Lattice gas on a chain with the infinite-range repulsion 36/r², altered at short range

Each site of an infinite chain holds at most one classical particle, and every pair at distance r costs V(r) = 36/r², except that V(2) = 4. Bound the least energy per site, E₀, over all configurations of density θ = 1/3, 4/11, 3/5 or 5/7.

Bounds, including those on the terms of a sum, are rounded outwards (lower ones down, upper ones up) after allowing for numerical error, so even a round value can move by one in the last place. Gaps come from the printed bounds.

Number the particles along the chain. The distance from one to its k-th successor is an integer with mean k/θ. If a potential U is convex, Jensen's inequality says that it costs least when that distance takes only the two nearest integers. Summing over k gives Hubbard's lower bound.

Here V = 36, 4, 4, 9/4, 36/25, 1, … is not convex, as its second difference is −7/4 at r = 3. The greatest convex U below V differs from it in U(3) = 25/8.

Another bound treats distances below R exactly, by a linear program over the frequencies of R-site windows. The positive tail can be dropped, or kept as a convex potential by extending it linearly inwards. For R = 3 the extension is 15/2 and 23/4 at r = 1 and 2, which leaves 57/2 and −7/4 for the windows. Hubbard's bound on the convex part is then added to theirs.

At θ = 1/3, k = 1 costs at least U(3) = 3.125 per particle. Each further step in k adds 3 to the distances, and all those terms add at least 2.5797. The sum, times θ, gives E₀ ≥ 1.9015. The most even pattern, 100 repeated, has E ≤ 2.1933. Repeating 101000 does better, with E ≤ 1.9083. So Hubbard's bound leaves a gap of 0.36% of that energy. The table gives the lower bounds from windows, with their gaps.

R | tail dropped | tail kept
3 | 0 (100%) | 1.6099 (16%)
6 | 1.0416 (45%) | 1.9015 (0.36%)
8 | 1.3749 (28%) | 1.9015 (0.36%)
10 | 1.4687 (23%) | 1.9071 (0.063%)

So 1.9071 ≤ E₀ ≤ 1.9083.

At θ = 4/11, k = 1 to 4 cost at least (U(2) + 3U(3))/4 = 3.34375, (U(5) + U(6))/2 = 1.22, (3U(8) + U(9))/4 ≥ 0.53298 and U(11) ≥ 0.29752 per particle. Each further 4 in k adds 11 to the distances, and all those terms add at least 1.05485. The sum, times θ, gives E₀ ≥ 2.3451. The most even pattern, 10100100100 repeated, has E ≤ 2.5838. Domains that repeat 10101000101000 on 7/11 and 10101000 on 4/11 of the chain do better, with E ≤ 2.3845. So Hubbard's bound leaves a gap of 1.7%.

R | tail dropped | tail kept
3 | 0.3636 (85%) | 2.1064 (12%)
6 | 1.4204 (40%) | 2.3787 (0.24%)
8 | 1.6931 (29%) | 2.3787 (0.24%)
10 | 1.8664 (22%) | 2.3802 (0.18%)

So 2.3802 ≤ E₀ ≤ 2.3845.

At θ = 3/5, k = 1 to 3 cost at least (U(1) + 2U(2))/3 ≥ 14.6666, (2U(3) + U(4))/3 ≥ 2.8333 and U(5) = 1.44 per particle. Each further 3 in k adds 5 to the distances, and all those terms add at least 3.6992. The sum, times θ, gives E₀ ≥ 13.583. The most even pattern, 11010 repeated, has E ≤ 13.934. Repeating 1110101010 does better, with E ≤ 13.845. So Hubbard's bound leaves a gap of 1.9%.

R | tail dropped | tail kept
3 | 8.800 (36%) | 13.583 (1.9%)
6 | 11.412 (18%) | 13.832 (0.094%)
8 | 12.059 (13%) | 13.841 (0.029%)
10 | 12.430 (10%) | 13.841 (0.029%)

So 13.841 ≤ E₀ ≤ 13.845.

At θ = 5/7, k = 1 to 5 cost at least (3U(1) + 2U(2))/5 = 23.2, (U(2) + 4U(3))/5 = 3.3, (4U(4) + U(5))/5 = 2.088, (2U(5) + 3U(6))/5 = 1.176 and U(7) ≥ 0.7346 per particle. Each further 5 in k adds 7 to the distances, and all those terms add at least 3.3410. The sum, times θ, gives E₀ ≥ 24.171. The most even pattern, 1110110 repeated, has E ≤ 24.672. Repeating 11101110111010 does better, with E ≤ 24.562. So Hubbard's bound leaves a gap of 1.6%.

R | tail dropped | tail kept
3 | 17.142 (30%) | 24.171 (1.6%)
6 | 21.170 (14%) | 24.546 (0.065%)
8 | 22.092 (10%) | 24.555 (0.028%)
10 | 22.602 (8.0%) | 24.558 (0.016%)

So 24.558 ≤ E₀ ≤ 24.562.

The linear programs took 0.6 s.